Bottom of the lowest band, from local energies, in a one-dimensional lattice without a centre of inversion

A particle in the infinite continuum has H = −∇² + V, where

V = C₁ − 0.6 C₂ − 0.3 C₃ + 0.2 C₄
C₁ = cos x
C₂ = sin x
C₃ = cos 3x
C₄ = sin 3x

Here x is the position times the lattice's wave number b, and energies are in units of ħ²b²/2m. Bound the least energy E₀, which is measured from V's mean.

Bounds are rounded outwards (lower ones down, upper ones up). Percentages come from the printed numbers.

Term by term V ≥ −(1×1 + 0.6×1 + 0.3×1 + 0.2×1) = −2.1, and subdividing the cell proves V ≥ v = −1.32. To improve on E₀ ≥ −1.32, write H = (∇ + ∇S)†·(∇ + ∇S) + ε, with S real and periodic. Here ε = V + ∇²S − |∇S|² is the local energy of exp(−S). The first term is nonnegative and annihilates exp(−S), so min ε ≤ E₀ ≤ max ε (Barta).

Build S from C₁, C₂, C₃ and C₄. Each symmetrized wave C below has −∇²C = tC, so its coefficient in ∇Cᵢ·∇Cⱼ is that in CᵢCⱼ times (tᵢ + tⱼ − t)/2.

wave | t | size at most
C₁ | 1 | 1
C₂ | 1 | 1
C₃ | 9 | 1
C₄ | 9 | 1
C₅ = cos 2x | 4 | 1
C₆ = sin 2x | 4 | 1
C₇ = cos 4x | 16 | 1
C₈ = sin 4x | 16 | 1
C₉ = cos 6x | 36 | 1
C₁₀ = sin 6x | 36 | 1

C₁² = 1/2 + (1/2) C₅, so |∇C₁|² = 1/2 − (1/2) C₅
C₁C₂ = (1/2) C₆, so ∇C₁·∇C₂ = −(1/2) C₆
C₁C₃ = (1/2) C₅ + (1/2) C₇, so ∇C₁·∇C₃ = (3/2) C₅ − (3/2) C₇
C₁C₄ = (1/2) C₆ + (1/2) C₈, so ∇C₁·∇C₄ = (3/2) C₆ − (3/2) C₈
C₂² = 1/2 − (1/2) C₅, so |∇C₂|² = 1/2 + (1/2) C₅
C₂C₃ = −(1/2) C₆ + (1/2) C₈, so ∇C₂·∇C₃ = −(3/2) C₆ − (3/2) C₈
C₂C₄ = (1/2) C₅ − (1/2) C₇, so ∇C₂·∇C₄ = (3/2) C₅ + (3/2) C₇
C₃² = 1/2 + (1/2) C₉, so |∇C₃|² = 9/2 − (9/2) C₉
C₃C₄ = (1/2) C₁₀, so ∇C₃·∇C₄ = −(9/2) C₁₀
C₄² = 1/2 − (1/2) C₉, so |∇C₄|² = 9/2 + (9/2) C₉

For S = s₁C₁ + s₂C₂ + s₃C₃ + s₄C₄, ε has mean −0.5 s₁² − 0.5 s₂² − 4.5 s₃² − 4.5 s₄², and its terms include C₁ times 1 − s₁, C₂ times −0.6 − s₂, C₃ times −0.3 − 9 s₃ and C₄ times 0.2 − 9 s₄.

The coefficients 1, −0.6, −1/30 and 1/45 would make ∇²S cancel V. Tuned for a term-by-term estimate, S = 0.38 C₁ − 0.54 C₂ − 0.033 C₃ + 0.022 C₄ gives
ε = −0.2250785 + 0.62 C₁ − 0.06 C₂ − 0.003 C₃ + 0.002 C₄ − 0.00034 C₅ − 0.17682 C₆ − 0.00198 C₇ + 0.07854 C₈ + 0.0027225 C₉ − 0.006534 C₁₀.
The waves add up to at most 0.9520 in size, so E₀ ≥ −1.178.

Tuned for the true minimum, S = 0.49 C₁ − 0.36 C₂ − 0.028 C₃ + 0.021 C₄ gives
ε = −0.1903625 + 0.51 C₁ − 0.24 C₂ − 0.048 C₃ + 0.011 C₄ + 0.11909 C₅ − 0.17703 C₆ − 0.01848 C₇ + 0.06111 C₈ + 0.0015435 C₉ − 0.005292 C₁₀.
At x = π/2, ε ≈ −0.580, and subdivision proves −0.581 ≤ ε ≤ 0.56 everywhere.

Since min ε is concave in S, it can be maximized numerically, and then proved by subdivision. The listed waves join S in order of their terms' sizes in the last ε above. The shortfall is measured from the upper end of −0.4848561 ≤ E₀ ≤ −0.4848560, which Ritz's method and a Schur complement give in 53 fully symmetric functions (the ground state is positive, so it has that symmetry).

waves in S | rounded coefficients of C₁, C₂, C₃, C₄ | E₀ ≥ | relative shortfall | time
C₁, C₂, C₃ and C₄ | 0.49, −0.36, −0.028, 0.022 | −0.578 | 19% | 24 ms
+ C₅, C₆ | 0.76, −0.47, −0.021, 0.005 | −0.498 | 2.7% | 23 ms
+ C₇, C₈, C₉, C₁₀ | 0.78, −0.48, −0.025, 0.005 | −0.4901 | 1.1% | 56 ms
+ 10 more from the previous row's ε | 0.81, −0.51, −0.029, −0.001 | −0.484871 | 0.0031% | 0.1 s

The dual of the first row minimizes the energy over densities subject only to the uncertainty relation ⟨−∇²⟩ ≥ (1/4) ⟨C₁⟩²/⟨1/2 − (1/2) C₅⟩ and those for other mixtures of C₁, C₂, C₃ and C₄. These means are uncertified:

mean of | relaxed density | ground state
C₁ | −0.54 | −0.53
C₂ | 0.33 | 0.36
C₃ | 0.12 | 0.04
C₄ | −0.069 | 0.012
−∇² | 0.22 | 0.27

Second-order perturbation theory gives −1²×(1/2)/1 − 0.6²×(1/2)/1 − 0.3²×(1/2)/9 − 0.2²×(1/2)/9 ≈ −0.6872, which is provably too low, by about 42% of |E₀|.